Ground-state bootstrap of two coupled Kerr oscillators with two-photon driving

Bosonic modes a and b have, with no cut-off on the number of quanta,
  H = a†²a² + 0.5(a†² + a²) + b†²b² + 0.5(b†² + b²) − 2(a†b + b†a) − (a†b† + ab).
Bound its lowest eigenvalue E₀ on both sides.

Bounds, including derived ones, are rounded outwards (lower ones down, upper ones up). Widths and growth factors come from the printed numbers, and keep two significant digits.

Means are taken in a ground state, averaged over (a, b) → (−a, −b), (a, b) → (b, a) and complex conjugation, so they are real. The equations of motion are
  [a, H] = 2a†a² + a† − b† − 2b
  [b, H] = 2b†b² − a† − 2a + b†
Stationarity, ⟨[O, H]⟩ = 0, gives
  O = a²: 4⟨a†a³⟩ + 2⟨a²⟩ + 2⟨a†a⟩ − 4⟨ab⟩ − 2⟨b†a⟩ + 1 = 0
  O = ab: 2⟨a†a²b⟩ + 2⟨b†ab²⟩ − 2⟨a²⟩ − ⟨a†a⟩ + 2⟨b†a⟩ − 2⟨b²⟩ − ⟨b†b⟩ − 1 = 0
  O = b²: 4⟨b†b³⟩ − 4⟨ab⟩ − 2⟨b†a⟩ + 2⟨b²⟩ + 2⟨b†b⟩ + 1 = 0
No operator lowers the ground energy, so ⟨O†[H, O]⟩ ≥ 0:
  O = a: −2⟨a†²a²⟩ − ⟨a²⟩ + ⟨ab⟩ + 2⟨b†a⟩ ≥ 0
  O = a†: 2⟨a†²a²⟩ + ⟨a²⟩ + 4⟨a†a⟩ − ⟨ab⟩ − 2⟨b†a⟩ ≥ 0
  O = a†a: −2⟨a²⟩ + ⟨ab⟩ + 2⟨b†a⟩ ≥ 0
  O = a†b: 2⟨a†²b†a²b⟩ − 2⟨a†b†²ab²⟩ + ⟨a†a²b⟩ + 2⟨a†b†a²⟩ + ⟨b†a²b⟩ − ⟨a†ab²⟩ + 4⟨a†b†ab⟩ − ⟨b†ab²⟩ − 2⟨b†²ab⟩ − 2⟨b†²b²⟩ + 2⟨ab⟩ + 2⟨b†a⟩ − ⟨b²⟩ ≥ 0

For a short certificate, H equals −4.36 + Σ v†Gv, where the positive pivots of G's Gaussian elimination show that it is a sum of squares:
  v = (b†b, b†a, a†b, a†a, 1), G = [1, −0.1803, 0.1803, −0.1188, −1.24325; −0.1803, 0.1188, 0, 0.1803, −0.1388; 0.1803, 0, 0.1188, −0.1803, −0.1384; −0.1188, 0.1803, −0.1803, 1, −1.24325; −1.24325, −0.1388, −0.1384, −1.24325, 3.9126], pivots ≈ 1.0, 0.086, 0.074, 0.047, 0.081
    v†Gv = a†²a² + b†²b² − 1.3677a†a − 0.6378(a†b + b†a) − 1.3677b†b + 3.9126
  v = (b, a, b†, a†), G = [1.144, −1.141, 0.5, −0.5; −1.141, 1.144, −0.5, 0.5; 0.5, −0.5, 0.2237, −0.2212; −0.5, 0.5, −0.2212, 0.2237], pivots ≈ 1.1, 0.0060, 0.0049, 0.0037
    v†Gv = 0.5(a†² + a²) + 1.3677a†a − (a†b† + ab) − 1.3622(a†b + b†a) + 0.5(b†² + b²) + 1.3677b†b + 0.4474
So E₀ ≥ −4.36.

By themselves, squares O†O with O above degree 2 add nothing, since their leading terms can't cancel. They count in the rows that impose both ⟨O†O⟩ ≥ 0 and ⟨O†[H, O]⟩ ≥ 0. The table has the least and greatest ⟨H⟩ that the constraints allow, for all O up to a degree, from exactly checked semidefinite duals. The width between them is relative to 1.52, the best upper bound's gain over the best coherent state, whose energy is about −2.

constraints | free moments | lower | upper | width | seconds
squares only | 15 | −3.67 | none | — | 0.03
both, degree 2 | 21 | −3.65 | −1.04 | 1.7 | 0.08
both, degree 3 | 44 | −3.580 | −3.15 | 0.28 | 0.2
both, degree 4 | 78 | −3.5249895 | −3.443 | 0.054 | 1
both, degree 5 | 125 | −3.52498805 | −3.52498803 | 1.3×10⁻⁸ | 12

A trial state with 30 oscillator states a mode gives E₀ ≤ −3.52498804. With constraints left out at degree 4, each bound's distance from the opposite end of the best interval, [−3.52498805, −3.52498804], grows by the factor in brackets:

restriction | lower | upper
O above degree 2 only annihilates | −3.618 (×64000) | −1.18 (×29)
O above degree 2 has at most one creation operator | −3.576 (×35000) | −1.79 (×21)
no O above degree 2 mixes modes | −3.593 (×47000) | −1.94 (×19)
⟨O†[H, O]⟩ ≥ 0 only to degree 3, stationarity kept | −3.5249895 (×1.0) | −3.442 (×1.0)
⟨O†O⟩ only to degree 3 | −3.541 (×11000) | −3.41 (×1.4)

With ⟨H⟩ at most the trial state's energy, the constraints bound other means, beside uncertified values.

mean of | certified at degree 4 | an optimum with squares only
a†a | [1.49243, 1.49252] | 1.35
a†²a² | [1.23731, 1.23748] | 0.94
a†² + a² | [0.68182, 0.68192] | 0.84
a†b + b†a | [2.75579, 2.75597] | 2.50
a†b† + ab | [1.16983, 1.16995] | 1.37
a†b†ab | [1.84608, 1.84629] | 1.56

The best coherent state, rounded to a = 1 and b = 1, gives E₀ ≤ −2.000. On the Fock states |0, 3⟩, |1, 0⟩, |1, 2⟩, |2, 1⟩, |3, 0⟩,
  H = [6, 0, −2√3, 0, 0; 0, 0, 0.5√2, −√2, 0.5√6; −2√3, 0.5√2, 2, −4, 0; 0, −√2, −4, 2, −2√3; 0, 0.5√6, 0, −2√3, 6],
and the vector (0.37, 0.08, 0.98, 1, 0.36) gives E₀ ≤ −3.30. The ratio ⟨a†²a²⟩/⟨a†a⟩² is in [0.5554, 0.5556], so the number distribution is narrower than Poisson's. The covariance of a†a and b†b is negative, in [−0.38154, −0.38105].